H₆⁵⁺ as a triangle with its edges' midpoints: a two-sided bound from Temple's inequality, with the next level bounded by Sturmians

An electron moves around these fixed nuclei, with positions (x, y, z) in bohr:
  1: charge 1 at (1.15, 0, 0)
  2: charge 1 at (−0.58, 1, 0)
  3: charge 1 at (−0.58, −1, 0)
  4: charge 1 at (0.29, 0.5, 0)
  5: charge 1 at (−0.58, 0, 0)
  6: charge 1 at (0.29, −0.5, 0)
E is the ground-state energy. In atomic units, without the constant repulsion between the nuclei, H = −∇²/2 + V, where V is the sum over the nuclei of −(charge)/(distance from the nucleus). Write Δ for ∇².
A variational calculation with many Gaussians gives E ≈ −5.096 (computed). It guides the search, but the proof does not rely on it. The task is to bound E from both sides, without a basis set. Proved bounds are rounded outwards at each step, and the window comes from the printed bounds.

Let E₁ be the next level among states that are even in y and z, as the lowest one is. On these states (H − E)(H − E₁) ≥ 0, as no level lies between. For a trial state with mean ⟨H⟩ < E₁ and variance σ² = ⟨H²⟩ − ⟨H⟩², that gives
  ⟨H⟩ − σ²/(E₁ − ⟨H⟩) ≤ E ≤ ⟨H⟩ (Temple's inequality).
E₁ may be replaced by a proved lower bound that is still above ⟨H⟩, but not by a variational estimate, which is too high. So first bound E₁ from below.

Let T = (k² − ∇²)/2. By the Birman–Schwinger principle, H has as many levels below −k²/2 as −kT⁻¹V has eigenvalues above k. For one nucleus of charge Z, that operator's eigenvalues are Z/n, and its eigenfunctions are the Sturmians of shell n, which are hydrogen-like orbitals that all have the exponent k. Keep the shells n ≤ N on each nucleus, and raise its other eigenvalues to Z/(N + 1). In the inner product ⟨f|T|g⟩, that gives
  −kT⁻¹V ≤ C + F,
where the number C is the sum of Z/(N + 1) over the nuclei, and F is the sum of Z(1/n − 1/(N + 1)) times the projection on each shell that is kept. F has finite rank, so its eigenvalues are those of a small matrix of the Sturmians' overlaps. These are polynomials times exponentials, such as (1 + kR) exp(−kR) for two 1s Sturmians a distance R apart. If C plus F's second largest eigenvalue on these states is at most k, then E₁ ≥ −k²/2. Each step tries one more shell on each group of nuclei, up to N = 3, and keeps the best if it gains enough. Here are the smallest such k, rounded up, as shells are added, where N is listed for the groups of nuclei {1, 2, 3} and {4, 5, 6}:
  N | size of the matrix | C | k | F's two largest eigenvalues | −k²/2, rounded down
  1, 1 | 4 | 3.000 | 3.54 | 0.722, 0.532 | −6.27
  2, 1 | 9 | 2.500 | 3.19 | 0.968, 0.689 | −5.09 (kept)
  1, 2 | 9 | 2.500 | 3.21 | 1.116, 0.709 | −5.16
  3, 1 | 19 | 2.250 | 3.04 | 1.196, 0.789 | −4.63
  2, 2 | 14 | 2.000 | 2.88 | 1.455, 0.873 | −4.15 (kept)
  3, 2 | 24 | 1.750 | 2.76 | 1.725, 1.002 | −3.81 (kept)
  2, 3 | 24 | 1.750 | 2.83 | 1.717, 1.070 | −4.01
  3, 3 | 34 | 1.500 | 2.72 | 1.989, 1.209 | −3.70 (kept)
At k = 2.72, the condition was verified in interval arithmetic, which proves E₁ ≥ −3.7.

Terms that are alike share a coefficient, and are written as sums:
  Σ is over all the nuclei
  Σ_A is over nuclei 1, 2 and 3
  Σ_B is over nuclei 4, 5 and 6
  Σ_K is over the pairs (1, 4), (1, 6), (2, 4), (2, 5), (3, 5) and (3, 6), 0.99 apart
  Σ_L is over the pairs (4, 5), (4, 6) and (5, 6), 1.0 apart
  Σ_T is over the triples (1, 4, 6), (2, 4, 5) and (3, 5, 6)
  Σ_U is over the triple (4, 5, 6)
Inside a sum, a, b and d are the electron's distances from the first, second and third nucleus. So |∇a| = 1 and Δa = 2/a, and c = ∇a·∇b is the cosine of the angle between the directions to the two nuclei. Also r² = x² + y² + z².

Now take ψ = P, with P a combination of Slater-like functions, so that Hψ = VP − ΔP/2. The variance is the mean square of Hψ/ψ − ⟨H⟩, the deviation of the local energy. The tables of regions show where that is large, but do not steer the search. Each round scans a fixed list of functions, with exponents and constants sized from the variational calculation, skipping any that are nearly combinations of those in use. Of the candidates that do not raise ⟨H⟩ too far, it keeps the one that gives the least σ². The others shown are sampled afterwards, favouring a low σ² or ⟨H⟩ but leaving out near-ties with the one kept. These rounds are only computed, and the last state is then treated rigorously.

Using the computed E, draw an exponent at random near 0.9√(−2E), and round it. Start with equal orbitals on all the nuclei, P = Σ(exp(−2.8a)).
Then ⟨H⟩ ≈ −4.68 and σ² ≈ 9.2. Temple's correction is about 9.2/0.98 ≈ 9.4.

Round 1. The variance comes from these regions:
  region | probability | share of σ² | mean deviation there
  within 0.3 of nucleus 1, 2 or 3 | 8% | 52% | 5
  within 0.3 of nucleus 4, 5 or 6 | 11% | 35% | 2
  in between | 76% | 13% | −0.8
  over 1 from every nucleus | 5% | under 0.5% | −0.7
Some of the candidates have these Laplacians:
  f = Σ_A(a² exp(−2.8a)), Δf = Σ_A((6 − 16.8a + 7.84a²) exp(−2.8a)).
  f = exp(−4√(0.5 + r²)), Δf = (16r²/(0.5 + r²) + 4r²/((0.5 + r²)√(0.5 + r²)) − 12/√(0.5 + r²)) exp(−4√(0.5 + r²)).
  f = Σ_B(exp(−10a)), Δf = Σ_B((100 − 20/a) exp(−10a)).
  f = Σ_K(exp(−1.4a − 1.4b)), Δf = Σ_K((−2.8/a − 2.8/b + 3.92(1 + c)) exp(−1.4a − 1.4b)).
With the coefficients that minimize σ² for each of the 87 candidates, the results include:
  function | its coefficient | ⟨H⟩ | σ²
  Σ_T((a + b + d) exp(−0.94a − 0.94b − 0.94d)) | 3.6 | −4.980 | 0.411
  Σ_A(a² exp(−2.8a)) | 4.5 | −4.530 | 1.78
  Σ_T(exp(−0.94a − 0.94b − 0.94d)) | 38 | −5.077 | 0.159
  exp(−4√(0.5 + r²)) | 39 | −4.895 | 2.35
  Σ_B(exp(−10a)) | −0.24 | −4.713 | 6.61
  Σ_K(exp(−1.4a − 1.4b)) | −19 | −4.956 | 0.811
Keep Σ_T(exp(−0.94a − 0.94b − 0.94d)). Rounded, P = Σ(exp(−2.8a)) + 40 Σ_T(exp(−0.94a − 0.94b − 0.94d)).
Then ⟨H⟩ ≈ −5.08 and σ² ≈ 0.16. Temple's correction is about 0.16/1.4 ≈ 0.11.

Round 2. The variance comes from these regions:
  region | probability | share of σ² | mean deviation there
  within 0.3 of nucleus 1, 2 or 3 | 3% | 14% | 0.7
  within 0.3 of nucleus 4, 5 or 6 | 10% | 5% | −0.15
  in between | 81% | 79% | within ±0.005
  over 1 from every nucleus | 6% | 2% | −0.18
Some of the candidates have these Laplacians:
  f = Σ_K(exp(−2a − 2b)), Δf = Σ_K((−4/a − 4/b + 8 + 8c) exp(−2a − 2b)).
  f = Σ_A(a² exp(−4a)), Δf = Σ_A((6 − 24a + 16a²) exp(−4a)).
  f = exp(−4√(2 + r²)), Δf = (16r²/(2 + r²) + 4r²/((2 + r²)√(2 + r²)) − 12/√(2 + r²)) exp(−4√(2 + r²)).
With the coefficients that minimize σ² for each of the 86 candidates, the results include:
  function | its coefficient | ⟨H⟩ | σ²
  Σ_U((a + b + d) exp(−0.94a − 0.94b − 0.94d)) | 7.1 | −5.086 | 0.0583
  Σ_K(exp(−2a − 2b)) | −3.9 | −5.088 | 0.0525
  Σ_A(a² exp(−4a)) | 3.8 | −5.075 | 0.151
  exp(−4√(2 + r²)) | 610 | −5.088 | 0.0858
Keep Σ_K(exp(−2a − 2b)). Rounded, P = Σ(exp(−2.8a)) + 15 Σ_T(exp(−0.94a − 0.94b − 0.94d)) − 4 Σ_K(exp(−2a − 2b)).
Then ⟨H⟩ ≈ −5.088 and σ² ≈ 0.053. Temple's correction is about 0.053/1.4 ≈ 0.038.

Round 3. The variance comes from these regions:
  region | probability | share of σ² | mean deviation there
  within 0.3 of nucleus 1, 2 or 3 | 3% | 11% | 0.19
  within 0.3 of nucleus 4, 5 or 6 | 10% | 17% | −0.19
  in between | 80% | 68% | 0.01
  over 1 from every nucleus | 7% | 4% | 0.06
Some of the candidates have these Laplacians:
  f = Σ_L(exp(−2a − 2b)), Δf = Σ_L((−4/a − 4/b + 8 + 8c) exp(−2a − 2b)).
  f = Σ_K(b exp(−2.8a)), Δf = Σ_K((2/b − 5.6b/a + 7.84b − 5.6c) exp(−2.8a)).
  f = Σ_K(b² exp(−2.8a)), Δf = Σ_K((6 − 5.6b²/a + 7.84b² − 11.2bc) exp(−2.8a)).
With the coefficients that minimize σ² for each of the 85 candidates, the results include:
  function | its coefficient | ⟨H⟩ | σ²
  Σ_B(exp(−10a)) | 0.027 | −5.0884 | 0.0518
  Σ_K(exp(−1.4a − 1.4b)) | −0.45 | −5.0893 | 0.0516
  Σ_L(exp(−2a − 2b)) | 0.43 | −5.0891 | 0.0512
  Σ_K(b exp(−2.8a)) | −0.14 | −5.0927 | 0.0358
  Σ_K(b² exp(−2.8a)) | −0.13 | −5.0937 | 0.0318
Keep Σ_K(b² exp(−2.8a)). Rounded, P = Σ(exp(−2.8a)) + 11 Σ_T(exp(−0.94a − 0.94b − 0.94d)) − 3.5 Σ_K(exp(−2a − 2b)) − 0.13 Σ_K(b² exp(−2.8a)).
Then ⟨H⟩ ≈ −5.094 and σ² ≈ 0.032. Temple's correction is about 0.032/1.4 ≈ 0.023.

Round 4. The variance comes from these regions:
  region | probability | share of σ² | mean deviation there
  within 0.3 of nucleus 1, 2 or 3 | 3% | 6% | −0.01
  within 0.3 of nucleus 4, 5 or 6 | 10% | 20% | −0.02
  in between | 81% | 71% | within ±0.005
  over 1 from every nucleus | 6% | 3% | −0.03
Some of the candidates have these Laplacians:
  f = Σ_K(a² exp(−2.8b)), Δf = Σ_K((6 − 5.6a²/b + 7.84a² − 11.2ac) exp(−2.8b)).
  f = Σ_L((a + b) exp(−1.4a − 1.4b)), Δf = Σ_L((2/a − 2.8(a + b)/a + 2/b − 2.8(a + b)/b − 5.6(1 + c) + 3.92(1 + c)(a + b)) exp(−1.4a − 1.4b)).
  f = Σ_L(ab exp(−1.4a − 1.4b)), Δf = Σ_L((2a/b + 2b/a − 2.8a(2 + c) − 2.8b(2 + c) + 2c + 3.92ab(1 + c)) exp(−1.4a − 1.4b)).
  f = Σ_B(a exp(−4a)), Δf = Σ_B((2/a − 16 + 16a) exp(−4a)).
  f = Σ_A(a² exp(−10a)), Δf = Σ_A((6 − 60a + 100a²) exp(−10a)).
With the coefficients that minimize σ² for each of the 84 candidates, the results include:
  function | its coefficient | ⟨H⟩ | σ²
  exp(−4√(2 + r²)) | 160 | −5.0940 | 0.0210
  Σ_K(a² exp(−2.8b)) | no gain (meaning under about 1%)
  Σ_L((a + b) exp(−1.4a − 1.4b)) | 0.82 | −5.0937 | 0.0182
  Σ_L(ab exp(−1.4a − 1.4b)) | 0.34 | −5.0935 | 0.0285
  Σ_B(a exp(−4a)) | 0.52 | −5.0944 | 0.0220
  Σ_A(a² exp(−10a)) | −1.4 | −5.0939 | 0.0312
Keep Σ_L((a + b) exp(−1.4a − 1.4b)). Rounded, P = Σ(exp(−2.8a)) + 9 Σ_T(exp(−0.94a − 0.94b − 0.94d)) − 2.7 Σ_K(exp(−2a − 2b)) − 0.14 Σ_K(b² exp(−2.8a)) + 0.8 Σ_L((a + b) exp(−1.4a − 1.4b)).
Then ⟨H⟩ ≈ −5.094 and σ² ≈ 0.018. Temple's correction is about 0.018/1.4 ≈ 0.013.

Round 5. The variance comes from these regions:
  region | probability | share of σ² | mean deviation there
  within 0.3 of nucleus 1, 2 or 3 | 3% | 4% | −0.05
  within 0.3 of nucleus 4, 5 or 6 | 10% | 14% | −0.09
  in between | 80% | 72% | within ±0.005
  over 1 from every nucleus | 7% | 10% | 0.13
Some of the candidates have these Laplacians:
  f = Σ_K((a + b)² exp(−1.4a − 1.4b)), Δf = Σ_K((4(a + b)/a − 2.8(a + b)²/a + 4(a + b)/b − 2.8(a + b)²/b + 4(1 + c) − 11.2(1 + c)(a + b) + 3.92(1 + c)(a + b)²) exp(−1.4a − 1.4b)).
  f = Σ_K(exp(−2.8a)/(1 + b)), Δf = Σ_K((−5.6/(a(1 + b)) + 7.84/(1 + b) − 2/(b(1 + b)²) + 5.6c/(1 + b)² + 2/(1 + b)³) exp(−2.8a)).
  f = r² exp(−2.8√(0.5 + r²)), Δf = (6 + 7.84r⁴/(0.5 + r²) + 2.8r⁴/((0.5 + r²)√(0.5 + r²)) − 19.6r²/√(0.5 + r²)) exp(−2.8√(0.5 + r²)).
With the coefficients that minimize σ² for each of the 82 candidates, the results include:
  function | its coefficient | ⟨H⟩ | σ²
  exp(−4√(0.5 + r²)) | 5.9 | −5.0950 | 0.00987
  Σ_U(exp(−0.94a − 0.94b − 0.94d)) | 6.0 | −5.0950 | 0.00705
  Σ_K((a + b)² exp(−1.4a − 1.4b)) | −0.094 | −5.0947 | 0.0141
  Σ_K(exp(−2.8a)/(1 + b)) | no gain
  r² exp(−2.8√(0.5 + r²)) | −3.6 | −5.0954 | 0.00747
Keep Σ_U(exp(−0.94a − 0.94b − 0.94d)). Rounded, P = Σ(exp(−2.8a)) + 8 Σ_T(exp(−0.94a − 0.94b − 0.94d)) − Σ_K(exp(−2a − 2b)) − 0.12 Σ_K(b² exp(−2.8a)) + 1.8 Σ_L((a + b) exp(−1.4a − 1.4b)) + 6 Σ_U(exp(−0.94a − 0.94b − 0.94d)).
Then ⟨H⟩ ≈ −5.0950 and σ² ≈ 0.0071. Temple's correction is about 0.0071/1.4 ≈ 0.0051.
One more round still finds a gain, but only five rounds were planned, so stop here.

For the last state kept, integration with interval arithmetic on boxes, with separate bounds at the nuclei and far away, gives −5.09546 ≤ ⟨H⟩ ≤ −5.09458 and σ² ≤ 0.00718. Temple's correction is at most 0.00718/1.39 ≤ 0.00517, which proves −5.10063 ≤ E ≤ −5.09458, a window of 0.0061.